The kinetic energy of AlSe⁻ from energy bounds alone

AlSe⁻ has a bond of 2.25 Å, with z pointing from Al to Se. Ĥ is the Coulomb Hamiltonian of 10 electrons (38 more are frozen) in 8 orbitals: 10σ² 11σ² 5π⁴ 12σ² of Hartree–Fock (RHF) in aug-cc-pVDZ, and the span of their 3 most occupied MP2 natural virtuals. Its rounded integrals define a finite-basis problem, not the continuum one. Energies are in mEh, with totals counted from E(RHF) = −2641.821 Eh. The Fock levels are 10σ −632 (90% on Se), 11σ −253, 5π −129 (90% on Se), 12σ −103 (65% on Al), 6π 341 and 13σ 535 (66% on Al). Percentages are uncertified weights of orbitals on atoms and, below, of vectors in excitations i → a of the RHF determinant (only the largest are listed).

ψ is the lowest of 328 ¹A₁ states (in C₂v), and A is the kinetic energy, ½Σp² over the 10 active electrons (in Eh). Operators are projected on these states. Enclose ⟨A⟩ in ψ from the concavity of the lowest energy of Ĥ + λA, using a sharp floor under the second level and these trial states, found anew at each λ in fixed orbitals: Ritz vectors in the Hartree–Fock determinant's Krylov spaces. Bounds are rounded outwards. Widths are taken from the printed bounds; other table entries, intermediate steps and diagnostics use unrounded values.

As exceptions, the worked example's bounds on ⟨A⟩, its δ, each λ* and ratios quoted in the text come from the printed numbers. The Ritz bound U is rounded up, and Temple's L down.

Shell by shell, RHF gives 2×2.716 (10σ) + 2×1.591 (11σ) + 4×1.537 (5π) + 2×1.150 (12σ) ≈ 17.06. A's spectrum lies between A₋ = 11.9 and A₊ = 25.3. With ψ as a trial state, the lowest ¹A₁ level of Ĥ + λ(A − 17.1) obeys E₀(λ) ≤ E₀(0) + λ(⟨A⟩ − 17.1). So ⟨A⟩ is enclosed by a Ritz bound U ≥ E₀(0) and Temple's L = E − σ²/(β − E) ≤ E₀(±λ), where E and σ are a trial state's mean energy and spread. β is the second level (at λ = 0, 95% 5π → 6π) rounded down, and is proved by an untimed Cholesky factorization after lifting the lowest state. λ is in mEh per Eh.

Krylov 4 (4 functions) has U = −45.15. At λ = 20, L = −49.421 − 30.090²/(198 + 49.421) ≈ −53.09, so ⟨A⟩ ≥ 17.1 + (−53.09 + 45.15)/20 ≈ 16.70. At λ = −20, L = −46.949 − 22.313²/(169 + 46.949) ≈ −49.26, so ⟨A⟩ ≤ 17.1 + (−45.15 + 49.26)/20 ≈ 17.31.
λ | E | σ | β | L | ⟨A⟩
−100 | −119.62 | 82.9 | 43 | −161.85 | ≤ 18.27
−50 | −61.44 | 37.4 | 133 | −68.63 | ≤ 17.57
−20 | −46.95 | 22.3 | 169 | −49.26 | ≤ 17.31
−10 | −45.29 | 21.1 | 179 | −47.29 | ≤ 17.32
−5 | −45.04 | 21.5 | 183 | −47.06 | ≤ 17.49
0 | −45.16 | 22.4 | 186 | −47.33 | –
5 | −45.66 | 23.8 | 190 | −48.07 | ≥ 16.51
10 | −46.53 | 25.7 | 193 | −49.29 | ≥ 16.68
20 | −49.42 | 30.1 | 198 | −53.09 | ≥ 16.70
50 | −66.96 | 41.8 | 207 | −73.35 | ≥ 16.53
100 | −122.49 | 51.2 | 197 | −130.70 | ≥ 16.24

Summed over excited states, the uncertified curvature −E₀″(0) is χ = 2×0.905²/301 (72% 5π → 6π) + 2×1.14²/452 (67% 12σ → 13σ) + 2×0.571²/565 (41% 11σ → 13σ) + 2×0.538²/591 (37% 5π² → 6π²) + … ≈ 0.0159. If the uncertainty δ = U − L(0) = 2.18 and χ stayed constant, ±λ would give a width of 2δ/λ + χλ, which is least, 0.53, at λ* = √(4.36/0.0159) ≈ 17. Of the actual 0.61, rounding aside, about 53% comes from curvature, 38% from the errors of L and the rest from the error of U. Upper bounds E cannot replace L: doing so at λ = ±1 would claim [17.0302, 17.0453], and miss the true 17.0206.

For each trial space, trying round λ in a range set by λ*, the excitation gap and A's spread, and with the width in units of 0.0428, the distance from RHF's 17.0634 to the uncertified true 17.0206:
trial | dimension | ms each | δ | λ* | best λ tried | lower | upper | width
RHF | 1 | <0.1 | 240 | 170 | 100, −50 | 12 | A₊ | 310
Krylov 2 | 2 | 0.2 | 34 | 65 | ±50 | 15.9 | 19.0 | 72
Krylov 4 | 4 | 0.3 | 2.2 | 17 | ±20 | 16.70 | 17.31 | 14
Krylov 6 | 6 | 0.3 | 0.29 | 6.0 | ±5 | 16.91 | 17.12 | 4.9
Krylov 8 | 8 | 0.4 | 0.049 | 2.5 | ±2 | 16.979 | 17.061 | 1.9
Krylov 12 | 12 | 0.6 | 0.00025 | 0.18 | ±0.2 | 17.0177 | 17.0235 | 0.14

From Krylov 4 to Krylov 12, δ shrinks 8800-fold and the width 110-fold. The RHF value, 17.06336, is first excluded by Krylov 8, and Krylov 12 proves that correlation in this space lowers ⟨A⟩ by 0.0398 to 0.0457 Eh. Of the uncertified shift, −0.0428, changes of occupation (chiefly 11σ −0.023, 5π −0.059, 12σ −0.016, 6π +0.075 and 13σ +0.027) supply 0.0447. The other −0.0875 is off-diagonal, A_pq times the density matrix, with its largest terms from 5π–6π (4×0.976×(−0.0313) ≈ −0.12) and 12σ–13σ (2×0.718×0.0184 ≈ 0.026).

Varying Al–Se, with new orbitals but λ kept near its best value above, Krylov 12 gives:
Al–Se | RHF value | β − U | δ | λ | lower | upper
2.00 Å | 17.798 | 262 | 0.00012 | ±0.1 | 17.7610 | 17.7648
2.25 Å | 17.063 | 232 | 0.00025 | ±0.2 | 17.0177 | 17.0235
2.60 Å | 16.569 | 200 | 0.0014 | ±0.5 | 16.496 | 16.513
3.00 Å | 16.349 | 177 | 0.0065 | ±1 | 16.236 | 16.273
3.60 Å | 16.296 | 145 | 0.0060 | ±0.5 | 16.183 | 16.223

So ⟨A⟩ falls at each step from 2.00 Å to 3.60 Å.